A lower bound worked in full for H₃SiCHS, (4e, 4o)

The model geometry is Cs, with these bond lengths in Å: C–S 1.62; Si–C 1.89; C–H1 1.10; Si–H2 1.48; Si–H3, Si–H4 1.49. Angles: S–C–Si 124°, H2–Si–C 110°, H3–Si–C 109°, H1–C–Si 117°. Dihedrals: H3–Si–C–S 121°, H2–Si–C–S 0°, H1–C–Si–H2 180°. H is the Coulomb Hamiltonian of 4 electrons in the 4 natural orbitals of a ¹A′ CASSCF/def2-SVP solution, with 18 inner orbitals (15 a′, 3 a″) kept full.

Orbitals (Cs labels; main atomic weights):
1 (a′): σ(C–S); S 3p 51%, C 2p 36%
2 (a″): π(C–S); S 3p 55%, C 2p 43%
3 (a″): π*(C–S); C 2p 55%, S 3p 44%
4 (a′): σ*(C–S); S 3p 42%, C 2p 27%

With E_pq = Σ_σ a†_pσ a_qσ, and leaving out the constant energy of the nuclei and inner orbitals, H = Σ h_pq E_pq + ½ Σ (pq|rs)(E_pq E_rs − δ_qr E_ps). The integrals below, rounded to whole millihartrees (mEh), define this finite model, whose lower bounds say nothing about the continuum. Those not related to them by permutation symmetry are zero.
h₁₁ = −2075, h₂₂ = −1656, h₃₃ = −1448, h₄₄ = −1281, h₁₄ = −114, h₂₃ = −46
(11|11) = 583, (22|22) = 406, (33|33) = 446, (44|44) = 572, (11|22) = 433, (11|33) = 438, (11|44) = 558, (22|33) = 411, (22|44) = 437, (33|44) = 456
(12|12) = 34, (13|13) = 19, (14|14) = 135, (23|23) = 127, (24|24) = 26, (34|34) = 34
(11|14) = 64, (11|23) = 28, (12|13) = 11, (12|24) = 1, (12|34) = 29, (13|24) = 14, (13|34) = 14, (14|22) = 25, (14|23) = 100, (14|33) = 51, (14|44) = 69, (22|23) = 8, (23|33) = 39, (23|44) = 28, (24|34) = 1

Enclose its lowest singlet energy E by a trial state and a certificate short enough to check.

Energy bounds are rounded outwards (lower ones down, upper ones up), and floors on eigenvalues and the certificate's constant are rounded down. Gaps come from the printed energies.

The determinant Φ with occupations |2200⟩ has E₀ = 2h₁₁ + 2h₂₂ + (11|11) + (22|22) + 4(11|22) − 2(12|12) = −4809. These orthogonal functions have its spin:
E₃₂²Φ/2, with coupling to Φ (23|23) = 127, lies −2h₂₂ + 2h₃₃ − (22|22) + (33|33) − 4(11|22) + 4(11|33) + 2(12|12) − 2(13|13) = 506 above it
E₃₂E₄₁Φ, with squared norm 4 and coupling to Φ −2(13|24) + 4(14|23) = 372
E₄₁²Φ/2, with coupling to Φ (14|14) = 135
E₃₁²E₄₂²Φ/4, with coupling to Φ 0
On Φ and these, H − E₀ has the lower triangle [0; 127, 506; 372, 342, 5150; 135, 0, 342, 1609; 0, 135, 372, 127, 2125]. The coefficients 1, −0.2, −0.05, −0.07, 0.03 give E ≤ −4809 − 58.0238/1.0558 ≤ −4863.95. Full CI, which is numerically exact, gives E ≤ −4866.268, so the correlation energy E₀ − E is 57.268 mEh.

On 4 electrons, H is a sum over pairs of K = (h + h′)/3 + v, where h and h′ act on the pair's two electrons and v is their repulsion. A singlet has on average 3 singlet and 3 triplet pairs. Each costs at least K's lowest eigenvalue for its spin (the D condition). The normalized pair 11 has 2×(−2075)/3 + 583 = −800.3, and 12 has (−2075 − 1656)/3 + 433 ± 34. Here are K's blocks, as rounded lower triangles, each with a floor on its eigenvalues that was proved by exact elimination.
Singlet 11, 14, 22, 23, 33, 44: [−800.3; 36.8, −425.7; 34.0, 1.4, −698.0; 15.6, 43.0, −10.4, −496.7; 19.0, 19.8, 127.0, 33.5, −519.3; 135.0, 43.8, 26.0, 1.4, 34.0, −282.0] ≥ −841.9
Singlet 12, 13, 24, 34: [−776.7; 23.7, −717.3; −12.0, 129.0, −516.0; 114.0, 27.0, 13.7, −419.7] ≥ −820.8
Triplet 12, 13, 24, 34: [−844.7; 1.7, −755.3; 14.0, −71.0, −568.0; −86.0, 1.0, 11.7, −487.7] ≥ −865.6
Triplet 14, 23: [−695.7; 15.0, −750.7] ≥ −754.6
So E ≥ −3×841.9 − 3×865.6 = −5122.5, a gap of 447% of the correlation energy.

Holes give the Q condition. The full shell has the Fock elements F₁₁ = −2075 + 583 + 2×433 − 34 + 2×438 − 19 + 2×558 − 135 = 1178, F₂₂ = −1656 + 406 + 2×433 − 34 + 2×411 − 127 + 2×437 − 26 = 1125, F₃₃ = −1448 + 446 + 2×438 − 19 + 2×411 − 127 + 2×456 − 34 = 1428, F₄₄ = −1281 + 572 + 2×558 − 135 + 2×437 − 26 + 2×456 − 34 = 1998, F₁₄ = 156 and F₂₃ = 101, and the energy tr(h + F) = −731. Its 4 holes have −F for h and the same repulsion, and form 3 singlet and 3 triplet pairs.
Singlet 11, 14, 22, 23, 33, 44: [−202.3; 17.0, −365.7; 34.0, 1.4, −344.0; 15.6, 43.0, −36.3, −313.0; 19.0, 19.8, 127.0, 7.5, −506.0; 135.0, 24.0, 26.0, 1.4, 34.0, −760.0] ≥ −794.8
Singlet 12, 13, 24, 34: [−300.7; 5.3, −411.7; −26.0, 129.0, −578.0; 114.0, 13.0, −4.7, −652.0] ≥ −686.4
Triplet 12, 13, 24, 34: [−368.7; −16.7, −449.7; 28.0, −71.0, −630.0; −86.0, 15.0, −6.7, −720.0] ≥ −740.4
Triplet 14, 23: [−635.7; 15.0, −567.0] ≥ −638.9
So E ≥ −731 − 3×794.8 − 3×740.4 = −5336.6, a gap of 821%.

Subtracting squares first does better. Let γ_pq = ⟨E_pq⟩ and Γ_pq,rs = Σ_στ ⟨a†_pσ a†_qτ a_sτ a_rσ⟩ = Γ_qp,sr = Γ_rs,pq in a real state, so that ⟨H⟩ = Σ h_pq γ_pq + ½ Σ (pr|qs) Γ_pq,rs. ‖B‖² is ⟨B†B⟩ summed over any spin components, P†_pq = a†_p↑a†_q↓ + a†_q↑a†_p↓ (one term if p = q), and T†_pq creates a normalized triplet pair.
s₁ = ‖E₁₄ + 0.52E₂₃ + 0.22E₃₂ + 0.15E₄₁‖² = 0.0225γ₁₁ + 0.0484γ₂₂ + 0.2704γ₃₃ + γ₄₄ + 1.0225Γ₁₄,₄₁ + 0.3188Γ₂₃,₃₂ + 0.3Γ₁₁,₄₄ + 0.596Γ₁₂,₄₃ + 1.106Γ₁₃,₄₂ + 0.2288Γ₂₂,₃₃
s₂ = ‖T†₁₄‖² = 3 − 1.5γ₁₁ − 1.5γ₄₄ + 0.5Γ₁₄,₁₄ − 0.5Γ₁₄,₄₁
s₃ = ‖P†₁₁ + 0.56P†₂₂ + 0.17P†₃₃ + 0.12P†₄₄‖² = 1.3569 − γ₁₁ − 0.3136γ₂₂ − 0.0289γ₃₃ − 0.0144γ₄₄ + 0.5Γ₁₁,₁₁ + 0.1568Γ₂₂,₂₂ + 0.01445Γ₃₃,₃₃ + 0.0072Γ₄₄,₄₄ + 0.56Γ₁₁,₂₂ + 0.17Γ₁₁,₃₃ + 0.12Γ₁₁,₄₄ + 0.0952Γ₂₂,₃₃ + 0.0672Γ₂₂,₄₄ + 0.0204Γ₃₃,₄₄
s₄ = ‖E₁₂ + 0.42E₄₃ + 0.19E₁₃‖² = γ₂₂ + 0.2125γ₃₃ + 0.38γ₂₃ + Γ₁₂,₂₁ + 0.0361Γ₁₃,₃₁ + 0.1764Γ₃₄,₄₃ + 0.38Γ₁₂,₃₁ + 0.84Γ₁₃,₂₄ + 0.1596Γ₁₃,₃₄
s₅ = ‖P†₁₁ + 0.36P†₁₄ + 0.11P†₂₃ + 0.11P†₄₄‖² = 1.2955 − 1.1296γ₁₁ − 0.0121γ₂₂ − 0.0121γ₃₃ − 0.1417γ₄₄ − 0.7992γ₁₄ + 0.5Γ₁₁,₁₁ + 0.1296Γ₁₄,₁₄ + 0.1296Γ₁₄,₄₁ + 0.0121Γ₂₃,₂₃ + 0.0121Γ₂₃,₃₂ + 0.00605Γ₄₄,₄₄ + 0.72Γ₁₁,₁₄ + 0.22Γ₁₁,₂₃ + 0.11Γ₁₁,₄₄ + 0.0792Γ₁₄,₂₃ + 0.0792Γ₁₄,₃₂ + 0.0792Γ₁₄,₄₄ + 0.0242Γ₂₃,₄₄
s₆ = ‖P†₂₂ − 0.39P†₂₃ + 0.18P†₃₃‖² = 1.3366 − 1.1521γ₂₂ − 0.1845γ₃₃ + 0.9204γ₂₃ + 0.5Γ₂₂,₂₂ + 0.1521Γ₂₃,₂₃ + 0.1521Γ₂₃,₃₂ + 0.0162Γ₃₃,₃₃ − 0.78Γ₂₂,₂₃ + 0.18Γ₂₂,₃₃ − 0.1404Γ₂₃,₃₃
s₇ = ‖E₁₃ − 0.15E₄₃ − 0.12E₁₂‖² = 0.0144γ₂₂ + 1.0225γ₃₃ − 0.24γ₂₃ + 0.0144Γ₁₂,₂₁ + Γ₁₃,₃₁ + 0.0225Γ₃₄,₄₃ − 0.24Γ₁₂,₃₁ + 0.036Γ₁₃,₂₄ − 0.3Γ₁₃,₃₄
s₈ = ‖E₂₃ − 0.56E₁₄ + 0.15E₃₂ + 0.05E₄₁‖² = 0.0025γ₁₁ + 0.0225γ₂₂ + γ₃₃ + 0.3136γ₄₄ + 0.3161Γ₁₄,₄₁ + 1.0225Γ₂₃,₃₂ − 0.056Γ₁₁,₄₄ − 0.068Γ₁₂,₄₃ − 1.105Γ₁₃,₄₂ + 0.3Γ₂₂,₃₃
s₉ = ‖P†₂₂ − 0.59P†₁₁ + 0.18P†₃₃ − 0.01P†₄₄‖² = 1.3806 − 0.3481γ₁₁ − γ₂₂ − 0.0324γ₃₃ − 0.0001γ₄₄ + 0.17405Γ₁₁,₁₁ + 0.5Γ₂₂,₂₂ + 0.0162Γ₃₃,₃₃ + 0.00005Γ₄₄,₄₄ − 0.59Γ₁₁,₂₂ − 0.1062Γ₁₁,₃₃ + 0.0059Γ₁₁,₄₄ + 0.18Γ₂₂,₃₃ − 0.01Γ₂₂,₄₄ − 0.0018Γ₃₃,₄₄

In ⟨H⟩ − 290s₁ − 61.4s₂ − 61s₃ − 87.8s₄ − 99s₅ − 43.1s₆ − 69.3s₇ − 65s₈ − 6s₉, these coefficients change:
constant: −3×61.4 − 1.3569×61 − 1.2955×99 − 1.3366×43.1 − 1.3806×6 ≥ −461.12
γ₁₁: −2075 − 0.0225×290 + 1.5×61.4 + 61 + 1.1296×99 − 0.0025×65 + 0.3481×6 ≈ −1814.67
γ₂₂: −1656 − 0.0484×290 + 0.3136×61 − 87.8 + 0.0121×99 + 1.1521×43.1 − 0.0144×69.3 − 0.0225×65 + 6 ≈ −1684.31
γ₃₃: −1448 − 0.2704×290 + 0.0289×61 − 0.2125×87.8 + 0.0121×99 + 0.1845×43.1 − 1.0225×69.3 − 65 + 0.0324×6 ≈ −1669.83
γ₄₄: −1281 − 290 + 1.5×61.4 + 0.0144×61 + 0.1417×99 − 0.3136×65 + 0.0001×6 ≈ −1484.38
γ₁₄: −228 + 0.7992×99 ≈ −148.88
γ₂₃: −92 − 0.38×87.8 − 0.9204×43.1 + 0.24×69.3 ≈ −148.4
Γ₁₁,₁₁: 291.5 − 0.5×61 − 0.5×99 − 0.17405×6 ≈ 210.46
Γ₁₂,₂₁: 34 − 87.8 − 0.0144×69.3 ≈ −54.8
Γ₁₃,₃₁: 19 − 0.0361×87.8 − 69.3 ≈ −53.47
Γ₁₄,₁₄: 558 − 0.5×61.4 − 0.1296×99 ≈ 514.47
Γ₁₄,₄₁: 135 − 1.0225×290 + 0.5×61.4 − 0.1296×99 − 0.3161×65 ≈ −164.2
Γ₂₂,₂₂: 203 − 0.1568×61 − 0.5×43.1 − 0.5×6 ≈ 168.89
Γ₂₃,₂₃: 411 − 0.0121×99 − 0.1521×43.1 ≈ 403.25
Γ₂₃,₃₂: 127 − 0.3188×290 − 0.0121×99 − 0.1521×43.1 − 1.0225×65 ≈ −39.67
Γ₃₃,₃₃: 223 − 0.01445×61 − 0.0162×43.1 − 0.0162×6 ≈ 221.32
Γ₃₄,₄₃: 34 − 0.1764×87.8 − 0.0225×69.3 ≈ 16.95
Γ₄₄,₄₄: 286 − 0.0072×61 − 0.00605×99 − 0.00005×6 ≈ 284.96
Γ₁₁,₁₄: 128 − 0.72×99 = 56.72
Γ₁₁,₂₂: 34 − 0.56×61 + 0.59×6 = 3.38
Γ₁₁,₂₃: 22 − 0.22×99 = 0.22
Γ₁₁,₃₃: 19 − 0.17×61 + 0.1062×6 ≈ 9.27
Γ₁₁,₄₄: 135 − 0.3×290 − 0.12×61 − 0.11×99 + 0.056×65 − 0.0059×6 ≈ 33.39
Γ₁₂,₃₁: 22 − 0.38×87.8 + 0.24×69.3 ≈ 5.27
Γ₁₂,₄₃: 200 − 0.596×290 + 0.068×65 = 31.58
Γ₁₃,₂₄: 58 − 0.84×87.8 − 0.036×69.3 ≈ −18.25
Γ₁₃,₃₄: 28 − 0.1596×87.8 + 0.3×69.3 ≈ 34.78
Γ₁₃,₄₂: 200 − 1.106×290 + 1.105×65 ≈ −48.92
Γ₁₄,₂₃: 58 − 0.0792×99 ≈ 50.16
Γ₁₄,₃₂: 28 − 0.0792×99 ≈ 20.16
Γ₁₄,₄₄: 138 − 0.0792×99 ≈ 130.16
Γ₂₂,₂₃: 16 + 0.78×43.1 ≈ 49.62
Γ₂₂,₃₃: 127 − 0.2288×290 − 0.0952×61 − 0.18×43.1 − 0.3×65 − 0.18×6 ≈ 26.5
Γ₂₂,₄₄: 26 − 0.0672×61 + 0.01×6 ≈ 21.96
Γ₂₃,₃₃: 78 + 0.1404×43.1 ≈ 84.05
Γ₂₃,₄₄: 2 − 0.0242×99 ≈ −0.4
Γ₃₃,₄₄: 34 − 0.0204×61 + 0.0018×6 ≈ 32.77
Sharing each, unrounded, among its equal moments gives new integrals, and a new K.
Singlet 11, 14, 22, 23, 33, 44: [−788.87; 5.02, −749.41; 3.38, 1.41, −785.11; 0.16, 35.16, 0.11, −754.47; 9.27, 19.80, 26.50, 24.45, −670.57; 33.39, 56.95, 21.96, −0.28, 32.77, −419.66] ≥ −792.31
Singlet 12, 13, 24, 34: [−788.13; 5.90, −776.97; 1.19, −33.58, −593.23; 29.79, 43.58, 4.27, −578.45] ≥ −792.30
Triplet 12, 13, 24, 34: [−678.53; 0.63, −670.03; 0.81, 15.33, −645.23; −1.79, −8.80, 2.27, −612.35] ≥ −678.61
Triplet 14, 23: [−421.01; 15.00, −675.13] ≥ −676.02
So E ≥ −461.12 − 3×792.31 − 3×678.61 = −4873.88, a gap of 13%, and with the short trial state −4873.88 ≤ E ≤ −4863.95.

What each square buys, with the weights optimized afresh each time:
square | E ≥ with those up to it | E ≥ with all but it
s₁ | −5052.1 | −4994.8
s₂ | −4977.7 | −4919.1
s₃ | −4931.2 | −4929.8
s₄ | −4906.4 | −4931.2
s₅ | −4892.8 | −4895.3
s₆ | −4885.2 | −4889.2
s₇ | −4880.6 | −4885.2
s₈ | −4874.5 | −4880.6
s₉ | −4873.7 | −4874.5

A semidefinite program over all squares of aa, a†a† and a†a (DQG) certifies −4867.847 (a gap of 2.8%, in 0.03 s). Adding T1 and T2′, the sums of two squares of cubic operators whose three-electron terms cancel, gives −4866.315 (a gap of 0.082%, in 0.08 s).